Exactly solvable pieces for the SU(3) Heisenberg model on a bond-depleted square lattice, J = (3/4, 1)

SU(3) spins, each with three colours, sit on an infinite square lattice with 1/5 of its bonds removed. Its 2D cell has five sites (A, B1 to B4), and B1(0,1) is B1 shifted by (0,1) cells. Each cell's eight bonds form two symmetry classes:
class 1, J₁ = 3/4: A–B1(0,1), A–B2, A–B3(1,0), A–B4(1,1) (making four-arm stars)
class 2, J₂ = 1: B1–B2, B1–B4, B2–B3, B3–B4 (making squares)
H = Σ J Pᵢⱼ counts each bond once, and Pᵢⱼ swaps two sites' colours. Bound the ground-state energy per site, e.

Decimal bounds are rounded outwards (lower ones down, upper ones up). Gaps and percentages come from the printed numbers.

Let pₖ be the mean of ⟨P⟩ over class k. The classes have 4/5 and 4/5 bonds per site, so e = (3/5)p₁ + (4/5)p₂. An operator inequality on a small piece, averaged over its symmetry copies, constrains p₁ and p₂ in any state. Minimizing e under such constraints gives a lower bound. A piece's sites are numbered as listed. The sum C of all swaps within a set equals Σ (column − row) over the boxes of its Young diagram, which has at most three rows, and subsets' diagrams combine by the Littlewood–Richardson rule. Diagrams are given by row lengths, in the order of the C terms.

Single bonds allow −1 ≤ p₁, p₂ ≤ 1, so e ≥ −7/5, with the optimum p = (−1, −1).

Stars.
(a) On the three-arm star {B1, B2, B4, A(0,−1)}, P₁₂+P₁₃+P₁₄ = C(1…4) − C(2…4) has minimum −2, at [2,1,1] [2,1] (C = −2, 0), and next −1, at [3,1] [3] (C = 2, 3). Its bonds 1–4 (class 1) and 1–2, 1–3 (class 2) give p₁ + 2p₂ ≥ −2, which the last optimum's −3 violates.
(b) On the four-arm star {A, B2, B1(0,1), B3(1,0), B4(1,1)}, P₁₂+P₁₃+P₁₄+P₁₅ = C(1…5) − C(2…5) has minimum −2, at [2,2,1] [2,2] (C = −2, 0) and [3,1,1] [3,1] (C = 0, 2), and next −1, at [4,1] [4] (C = 5, 6). Its four bonds of class 1 give 4p₁ ≥ −2, which the last optimum's −4 violates.
By (a) and (b), e = (2/5)(p₁ + 2p₂) + (1/20)(4p₁) ≥ −4/5 − 1/10 = −9/10, now at p = (−1/2, −3/4).

Complete multipartite pieces.
(c) On the square {B1, B3, B2, B4} (opposite corners first), P₁₃+P₁₄+P₂₃+P₂₄ = C(1…4) − C(3,4) − C(1,2) has minimum −2, at [2,1,1] [2] [1,1] (C = −2, 1, −1) and [2,2] [2] [2] (C = 0, 1, 1), up to swapping like groups of sites, and next 0, for example at [2,1,1] [1,1] [1,1] (C = −2, −1, −1). Its four bonds of class 2 give 4p₂ ≥ −2, which the last optimum's −3 violates.
By (b) and (c), e = (3/20)(4p₁) + (1/5)(4p₂) ≥ −3/10 − 2/5 = −7/10, now at p = (−1/2, −1/2).

Trial states give upper bounds.
A group of n sites, antisymmetrized in n colours, has P = −1 inside. Between groups of n and m sites with s colours in common, ⟨P⟩ = s/(nm).
Colour {A} with 1, {B1, B4} with 1,2, {B2, B3} with 2,3, {A(0,1)} with 3, {B1(0,1), B4(0,1)} with 2,3 and {B2(0,1), B3(0,1)} with 1,2, and repeat by (1,0) and (0,2). Then p₁ = 0 and p₂ = (4 × (−1) + 4 × 1/4)/8 = −3/8, so e ≤ −3/10 = −0.3.
Colour {A, B1, B2} with 1,2,3, {B3, B4, A(−1,0)} with 1,2,3, {B1(0,1), B2(0,1)} with 1,2 and {B3(0,1), B4(0,1)} with 1,3, and repeat by (1,1) and (1,−1). Then p₁ = (2 × (−1) + 6 × 1/3)/8 = 0 and p₂ = (4 × (−1) + 2 × 1/4 + 2 × 1/3)/8 = −17/48, so e ≤ −17/60 < −0.2833.
Random colours have e = 7/15, and the first state gains 23/30 on that.

Each row keeps the pieces above it, except in the last column. Gaps run from the exact fractions above to the −3/10 of the first state, relative to that gain.
pieces added | inequalities kept for these pieces (the strongest for each left side) | e ≥ | gap | e ≥ from these and single bonds
single bonds | 4 | −1.4000 | 143% | −1.4000
stars | 4 | −0.9000 | 78% | −0.9000
complete multipartite pieces | 1 | −0.7000 | 52% | −1.0000
The last column also rests on:
  for complete multipartite pieces, e = (3/5)p₁ + (1/5)(4p₂) ≥ −3/5 − 2/5 = −1
Of the inequalities kept in all rows together, two aren't printed above, as no bound in the table needs them.

So −0.7000 ≤ e ≤ −0.3000. The first state leaves slack 2 in (b) and 1/2 in (c). Multiplied by 3/20 and 1/5, that is 75% and 25% of the gap of 2/5. With e ≤ −3/10, the inequalities above force −0.500 ≤ p₁ ≤ 0.167; −0.500 ≤ p₂ ≤ 0.000.

With unweighted pieces alone, the bound depends on the number of colours as follows:
colours | inequalities that decide | e ≥
2 | p₁ + 2p₂ ≥ −1 (three-arm star); 4p₁ ≥ −1 (four-arm star) | −9/20
3 | 4p₁ ≥ −2 (four-arm star); 4p₂ ≥ −2 (square) | −7/10
4 | p₂ ≥ −1 (bond); 4p₁ ≥ −3 (four-arm star) | −5/4
5, 6 or 8 | p₁ ≥ −1 (bond); p₂ ≥ −1 (bond) | −7/5